Electrons at fillings 1/9, 3/10 and 1/2 of a Landau level that is 75% n = 1 and 25% n = 0, between two metal gates

Spin-polarized electrons on the infinite plane are confined to a Landau level that is 75% n = 1 and 25% n = 0, with ν particles per flux quantum. Lengths are in magnetic lengths ℓ, and energies in e²/ℓ. Metal planes lie at distance 3 on both sides. The pair potential is v(r) = Σⱼ (−1)ʲ/√(r² + 36j²), summed over all integers j, with transform v̂(k) = 2π tanh(3k)/k. The level's form factor is F = 1 − (3/8)x, with x = k². We bound ε, the least interaction energy per particle less the uniform mean field, in this projected model.

Bounds are rounded outwards: lower ones and their terms down, and upper ones (the trial states' energies) up. Gaps and percentages come from the printed numbers.

The guiding centres Rⱼ have a structure factor s = ⟨|Σⱼ exp(ik·Rⱼ)|²⟩/N ≥ 0, averaged over angles and without the mean density's peak. Write x = k² and [f] = ∫s f exp(−x/2) dx. A particle has on average aₘ = 2ν − 2(−1)ᵐ + [Lₘ] ≥ 0 partners of relative angular momentum m, with Laguerre's Lₘ(x). The statistics make aₘ = 0 for even m. With U = (1 − (3/8)x)² v̂/(4π), ε = ε₀ + [U]/2, where ε₀ = −½∫U exp(−x/2) dx = −0.314389, rounded down. Since s ≥ 0, any W ≤ U has [W] ≤ [U]. A certificate is a W whose moment the constraints bound from below. Interval arithmetic proves each inequality for all x > 0.

Those are the pair constraints. For three-fermion operators O, ⟨O†O + OO†⟩ ≥ 0 gives matrix conditions on the same unknowns. T2 is for a pair with odd m and a hole with angular momentum j about it, up to some m + j. Its diagonal is aₘ/4 + [ψ] ≥ 1, where ψ = 2(i!/(i + l)!) xˡ Lᵢ⁽ˡ⁾(x)² exp(−x/2), i = min(m, j) and l = |m − j|. T1 is for three particles, up to some total angular momentum, and starts with 3a₁ + a₃ ≥ 16 − 16/(3ν).

ν = 1/9.
W = 0.3005L₀ + 0.1632L₁ + 0.1271L₂ + 0.0453L₃ + 0.0174L₄ + 0.0063L₅ = 0.6598 − 0.6544x + 0.4304x²/2 − 0.1779x³/6 + 0.0489x⁴/24 − 0.0063x⁵/120 ≤ U

x | 0.5 | 1.1 | 2 | 4.9 | 7 | 12.9
U | 0.4536 | 0.1639 | 0.0221 | 0.1584 | 0.4990 | 2.050
W | 0.3828 | 0.1638 | 0.0055 | 0.1582 | 0.4635 | 2.049

So [W] = 0.4604 − 1.3196ν + 0.1632a₁ + 0.0453a₃ + 0.0063a₅, and ε ≥ −0.314389 + 0.156888 = −0.157501.

ν = 3/10. Use T2 for m = 1 and j = 2, with ψ = x(2 − x)² exp(−x/2). The optimum with pair constraints alone violates it, with a₁/4 + [ψ] = 0.909.
W = 0.1532L₀ + 0.07165L₁ + 0.0583L₂ + 0.005L₃ + 0.023ψ = 0.28815 − 0.20325x + 0.0733x²/2 − 0.005x³/6 + 0.023ψ ≤ U

x | 0.5 | 1 | 2.2 | 4 | 6.3 | 12.1
U | 0.4536 | 0.1943 | 0.0103 | 0.0625 | 0.3698 | 1.799
W | 0.2157 | 0.1347 | 0.0102 | 0.0580 | 0.3688 | 1.785

So [W] = 0.2927 − 0.5763ν + 0.0659a₁ + 0.005a₃ + 0.023(a₁/4 + [ψ] − 1), and ε ≥ −0.31439 + 0.05990 = −0.25449.

ν = 1/2. Use T2 for m = 1 and j = 3, with ψ = (1/3)x²(3 − x)² exp(−x/2). The optimum with pair constraints alone violates it, with a₁/4 + [ψ] = 0.798.
W = 0.0756L₀ + 0.028925L₁ + 0.044L₂ + 0.0086L₃ + 0.0125ψ = 0.157125 − 0.142725x + 0.0698x²/2 − 0.0086x³/6 + 0.0125ψ ≤ U

x | 0.5 | 1 | 2 | 3.2 | 5 | 7 | 10 | 15
U | 0.4536 | 0.1943 | 0.0221 | 0.0112 | 0.1712 | 0.4990 | 1.196 | 2.762
W | 0.0994 | 0.0580 | 0.0059 | 0.0112 | 0.1710 | 0.4752 | 0.9241 | 1.106

So [W] ≥ 0.06539 + 0.0125(a₁/4 + [ψ] − 1) + 0.0086(3a₁ + a₃ − 16/3), and ε ≥ −0.31439 + 0.03269 = −0.28170.

Upper bounds come from Hartree–Fock states. Uniform occupation gives νε₀, and each density wave adds its direct energy less its exchange. Laughlin's 1/p state has aₘ = 0 for m < p, so its energy is at most the largest that the constraints then allow. Each crystal starts as named and is iterated towards self-consistency, which changes its pattern where marked. One crystal that converged poorly is left out.

State | ν = 1/9 | ν = 3/10 | ν = 1/2
uniform occupation | −0.03493 | −0.0943 | −0.1571
stripes | −0.11332 (period 6) | −0.1957 (period 4.5) | −0.2362 (period 4.3)
triangular Wigner crystal | −0.13769 | −0.2210 | −0.2408
triangular crystal of 2-particle bubbles | −0.12824 (relaxed to a honeycomb) | −0.1800 | −0.2383
Laughlin fluid | −0.08916 (1/9) | −0.1159 (1/3 with quasiholes) | –
triangular crystal of 3-particle bubbles | – | – | −0.2245
domains of Laughlin's 1/3 and 2/3 | – | – | −0.1320

Optimized lower bounds follow, first from the pair constraints up to a given m, and last with one group of them left out.

Constraints | ν = 1/9 | ν = 3/10 | ν = 1/2 | Time
s ≥ 0 alone | −0.31439 | −0.3144 | −0.3144 | –
m ≤ 1 | −0.30716 | −0.3144 | −0.3144 | 0.02 s
m ≤ 3 | −0.18148 | −0.2574 | −0.2890 | 0.03 s
m ≤ 5 | −0.15737 | −0.2565 | −0.2840 | 0.04 s
m ≤ 7 | −0.14806 | −0.2557 | −0.2838 | 0.05 s
m ≤ 11 | −0.14243 | −0.2554 | −0.2836 | 0.06 s
m ≤ 15 | −0.14173 | −0.2551 | −0.2835 | 0.09 s
m ≤ 19 | −0.14172 | −0.2551 | −0.2835 | 0.1 s
pairs and T1 to 15 | −0.14172 | −0.2551 | −0.2727 | 0.2 s
pairs and T2 to 4 | −0.14172 | −0.2536 | −0.2822 | 0.1 s
pairs and T2 to 10 | −0.14172 | −0.2459 | −0.2710 | 0.3 s
pairs and T1 to 15 and T2 to 16 | −0.14168 | −0.2433 | −0.2693 | 0.8 s
m ≤ 19 without the statistics' zeros | −0.14172 | −0.2557 | −0.2869 | –
m ≤ 19 without aₘ ≥ 0 | −0.26001 | −0.2716 | −0.2838 | –

With gaps relative to the best trial state's gain over uniform occupation:
At ν = 1/9, −0.14168 ≤ ε ≤ −0.13769 (3.9%); T1 and T2 close 0.99% of the gap that pairs leave.
At ν = 3/10, −0.2433 ≤ ε ≤ −0.2210 (18%); T1 and T2 close 35% of the gap that pairs leave.
At ν = 1/2, −0.2693 ≤ ε ≤ −0.2408 (34%); T1 and T2 close 33% of the gap that pairs leave.

The first amplitudes at the relaxations' optima are uncertified, and 0 means under 0.0005.

m | 1 | 3 | 5 | 7
pseudopotential Vₘ | 0.272 | 0.124 | 0.0628 | 0.0380
ν = 1/9: aₘ with pair constraints | 0 | 0 | 0 | 0
with T1 and T2 | 0 | 0 | 0 | 0
in the best trial state | 0 | 0.0007 | 0.01 | 0.06
ν = 3/10: aₘ with pair constraints | 0 | 0 | 3.73 | 2.56
with T1 and T2 | 0 | 0.80 | 2.55 | 1.27
in the best trial state | 0.17 | 1.05 | 1.92 | 1.68
ν = 1/2: aₘ with pair constraints | 0.30 | 3.86 | 2.96 | 0
with T1 and T2 | 0.72 | 3.17 | 2.02 | 1.29
in the best trial state | 1.18 | 2.57 | 1.99 | 1.50